Extinction rate of a population with double branching, pair reproduction and gap filling

Each site of an infinite chain is empty (0) or holds a particle (1). Strings of adjacent sites change as follows:
1 → 0 at rate 1
010 → 111 at rate 0.25
110 → 111 and 011 → 111 at rate 0.5 each
101 → 111 at rate 1
Bound the gap α above the empty state: the supremum of the rates at which the mean particle number decays exponentially from every finite start.

Bounds are rounded outwards (lower ones down, upper ones up). The percentage width comes from the printed bounds.

Let [w] count the occurrences of a pattern w, with * for any site, and let a prime denote the expected rate of change. Empty sites can be eliminated, as in [10] = [1] − [11]. Then
[1]′ = −0.5[1] + [1*1] − 1.5[111]
[11]′ = 0.5[1] − 2[11] + 2.5[1*1] − 3[111] + 0.25[1*11] + 0.25[11*1] − 0.5[1111]
[1*1]′ = 0.25[1] + 0.5[11] − 2[1*1] − 0.75[111] + 0.5[1**1] + 0.75[1*11] + 0.75[11*1] − 2[1111] + 0.25[1**11] − 0.25[1*111] + 0.25[11**1] − 0.25[111*1]
[111]′ = 0.25[1] + 0.5[11] + 1.5[1*1] − 5.25[111] + 1.5[1*11] + 1.5[11*1] − 3[1111] + 0.5[11*11] − 0.5[11111]

Lower bounds. These equations need not close. It is enough to find a combination F, at least a multiple of the particle number, with F′ ≤ −γF in every finite configuration; then α ≥ γ.
- F = [1] has F′ = −0.5[1] + [1*1] − 1.5[111]. On the configurations 1, 11, 101, 111, 1001, 1011, 1101, 1111, −F′/F is 0.50, 0.50, 0, 0.67, 0.50, 0.17, 0.17, 0.75. In general −F′ + 0.5F = [11] + [001] + 0.5[111] ≥ 0, which does not show decay.
- F = 3[1] − [11] = 2[1] + [01] has F′ = −2[1] + 2[11] + 0.5[1*1] − 1.5[111] − 0.25[1*11] − 0.25[11*1] + 0.5[1111]. On the configurations 1, 11, 101, 111, 1001, 1011, 1101, 1111, −F′/F is 0.67, 0.40, 0.58, 0.43, 0.67, 0.47, 0.47, 0.44. In general −F′ − 0.4F = 0.3[010] + 0.2[111] + 0.25[0010] + 0.25[0100] ≥ 0, so α ≥ 0.4.
- F = 20[1] − [11] + 4[1*1] − 6[111] = 17[1] + 3[01] + 2[011] + 4[101] has F′ = −11[1] + [11] + 0.5[1*1] + 1.5[111] + 2[1**1] − 6.25[1*11] − 6.25[11*1] + 10.5[1111] + [1**11] − [1*111] + [11**1] − 3[11*11] − [111*1] + 3[11111]. On the configurations 1, 11, 101, 111, 1001, 1011, 1101, 1111, −F′/F is 0.55, 0.54, 0.49, 0.52, 0.50, 0.57, 0.57, 0.51. In general −F′ − 0.43F = 0.115[1] + 0.065[101] + 0.575[111] + 2.285[0001] + 5.25[1011] + 4.965[1101] + [00011] + 0.285[01001] + 0.715[11000] + [11011] ≥ 0, so α ≥ 0.43.

Upper bounds. Ending the process once its particles span more than 3 sites only speeds the decay. The shapes 1, 11, 101, 111 then have the generator G = [[−1.25,0,0,0.25], [2,−3,0,1], [2,0,−3.5,1], [0,2,1,−4]]. The vector f = (16, 26, 21, 23) has −Gf = (14.25, 23, 18.5, 19) ≤ 0.891f, so α ≤ 0.891. Widths 2, 4, 6, 9, 12 with f optimized give 1.25, 0.701, 0.571, 0.5340, 0.5298 (the last in 4 s).

An F with F′ ≥ −γF likewise gives α ≤ γ. Linear programs over the patterns up to each length, verified in integers, give:
length | α ≥ | α ≤ | seconds
1 | fails (≈ −0.50) | 1.00 | 0.2
2 | 0.400 | 0.634 | 0.2
3 | 0.443 | 0.555 | 0.2
4 | 0.510 | 0.5348 | 0.2
5 | 0.5209 | 0.5297 | 0.4
6 | 0.5250 | 0.5293 | 0.8
8 | 0.5281 | 0.5293 | 14

So 0.5281 ≤ α ≤ 0.5293, a width of 0.23% of the upper bound. Of the lengths tried, 2 is the first to prove exponential extinction.